A quantum dot of twelve unit cubes in three layers

Layer 1:
· · A ·
· · B ·
C · · ·

Layer 2:
· · · ·
D E F G
H I · J

Layer 3:
· · · ·
K L · ·
· · · ·

Layers are stacked along z, with x to the right and y up the page. Bound the lowest eigenvalue λ of the continuum −∇² in the union of A to L, with ψ = 0 on its surface. Where is the coarse lower bound's slack?

Bounds are rounded outwards (lower ones down, upper ones up). Gaps come from the printed bounds.

Enlarging the dot lowers λ, so the enclosing 4×3×3 box gives λ ≥ π²(1/16 + 1/9 + 1/9) ≥ 2.810. The ball of the same volume 12, with a radius just under 1.4203, lies lower too (Faber–Krahn), so λ ≥ π²/1.4203² ≥ 4.892. Along a wall-to-wall chord of length ℓ, the kinetic energy is at least π²/ℓ² per unit probability. Summed over the axis-parallel chords through a point, 1/ℓ² is 1/16 + 1/4 + 1/4 = 9/16 in D and E; 1/4 + 1/4 + 1/4 = 3/4 in H; 1/16 + 1/4 + 1 = 21/16 in F and G; 1/4 + 1/4 + 1 = 3/2 in B, I, K and L; 1/4 + 1 + 1 = 9/4 in A, C and J. So λ ≥ 9π²/16 ≥ 5.551.

A plane section, which costs at least its own lowest level (certified separately), can replace two of the chords. Each cube then pays for its section and for the chord normal to it.

normal | sections and their lower bounds | a cheapest cube | λ ≥
x | CDHK 8.58; ABF, EIL 9.58; GJ 12.33 | D: 8.58 + π²/16 | 9.19
y | BDEFGKL 4.65; CHI 9.58; A, J 19.73 | B: 4.65 + π²/4 | 7.11
z | DEFGHIJ 4.69; AB, KL 12.33; C 19.73 | D: 4.69 + π²/4 | 7.15

The inscribed 2×2×1 box DEHI gives λ ≤ 3π²/2 ≤ 14.81. A better trial state mixes the normalized ground states of three boxes, each extended by zero: u₁ on DEHI (2×2×1, level 14.81), u₂ on DEKL (2×1×2, level 14.81) and u₃ on CH (1×1×2, level 22.21). Where they overlap, (∫uᵢuⱼ, ∫∇uᵢ·∇uⱼ) is (0.360, 2.67) for u₁u₂; (0.216, 1.61) for u₁u₃. These are rounded to the safe side, and ψ = 10u₁ + 10u₂ + u₃ has ∫ψ² ≥ 277.32 and ∫|∇ψ|² ≤ 3550.41, so λ ≤ 12.81.

Hersch's method gives each shared face its own number p, and adds p∫ψ² over that face to the energy on one side and −p∫ψ² on the other, which changes nothing in total. Each cube then separates into intervals with these Robin coefficients at their ends (∞ at walls), and λ is at least the lowest cube's level. The table gives each interval's two coefficients and its ground state, with rounded constants and coordinates measured within the cube, and adds up the exact levels, each rounded down.

cube | x ends: ground state | y | z | level ≥
A | (∞, ∞): sin(πx) | (−3, ∞): sinh(2.98(1−y)) | (∞, ∞): sin(πz) | 9.86 − 8.91 + 9.86 = 10.81
B | (∞, ∞): sin(πx) | (∞, 3): sin(2.46y) | (∞, −2.3): sinh(2.25z) | 9.86 + 6.03 − 5.06 = 10.83
C | (∞, ∞): sin(πx) | (∞, ∞): sin(πy) | (∞, −3): sinh(2.98z) | 9.86 + 9.86 − 8.91 = 10.81
D | (∞, 0): sin(πx/2) | (0.5, ∞): sin(1.84(1−y)) | (∞, 1.5): sin(2.17z) | 2.46 + 3.37 + 4.72 = 10.55
E | (0, 2.2): cos(1.11x) | (1.3, ∞): sin(2.12(1−y)) | (∞, 1.6): sin(2.20z) | 1.22 + 4.49 + 4.83 = 10.54
F | (−2.2, 2.3): sinh(2.20(1−x) + 1.9) | (∞, ∞): sin(πy) | (2.3, ∞): sin(2.35(1−z)) | −4.84 + 9.86 + 5.50 = 10.52
G | (−2.3, ∞): sinh(2.25(1−x)) | (3, ∞): sin(2.46(1−y)) | (∞, ∞): sin(πz) | −5.06 + 6.03 + 9.86 = 10.83
H | (∞, 0.4): sin(1.79x) | (∞, −0.5): sin(1.17y) | (3, ∞): sin(2.46(1−z)) | 3.20 + 1.35 + 6.03 = 10.58
I | (−0.4, ∞): sin(1.26(1−x)) | (∞, −1.3): sinh(0.978y) | (∞, ∞): sin(πz) | 1.59 − 0.96 + 9.86 = 10.49
J | (∞, ∞): sin(πx) | (∞, −3): sinh(2.98y) | (∞, ∞): sin(πz) | 9.86 − 8.91 + 9.86 = 10.81
K | (∞, −0.1): sin(1.50x) | (∞, ∞): sin(πy) | (−1.5, ∞): sinh(1.29(1−z)) | 2.26 + 9.86 − 1.66 = 10.46
L | (0.1, ∞): sin(1.63(1−x)) | (∞, ∞): sin(πy) | (−1.6, ∞): sinh(1.43(1−z)) | 2.66 + 9.86 − 2.04 = 10.48

Hence λ ≥ 10.46, set by K, which beats the planes' 9.19. Subdividing tightens this. Each row below uses the optimal p on its grid for the lower bound, and Rayleigh–Ritz with piecewise triquadratic functions for the upper one. Graded parts grow as 1:3:5 from both ends.

parts per side | numbers p | functions | lower | upper | gap/upper | time
1 | 13 | 27 | 10.55 | 12.02 | 12% | 8 ms
2 equal | 196 | 447 | 10.97 | 11.80 | 7.0% | 30 ms
4 equal | 1936 | 4767 | 11.32 | 11.71 | 3.3% | 0.5 s
4 graded | 1936 | 4767 | 11.41 | 11.69 | 2.4% | 0.3 s
6 graded | 6948 | 17567 | 11.53 | 11.67 | 1.2% | 2.2 s

With undivided cubes, the best p makes all 12 levels equal, and their Lagrange multipliers act as probabilities. On the best trial state the 12 inequalities have a total slack of 11.67 − 10.55 ≈ 1.1. The shares, uncertified, are:

cube | multiplier | trial probability | slack
E | 30.9% | 33.1% | 34.1%
D | 23.0% | 27.0% | 28.2%
H | 15.1% | 12.3% | 20.8%
I | 11.0% | 10.3% | 4.8%
L | 8.6% | 8.4% | 4.0%
K | 7.4% | 7.4% | 3.0%
F | 2.0% | 1.0% | 3.1%
C | 1.6% | 0.5% | 1.8%
the other four together | 0.4% | <0.1% | 0.2%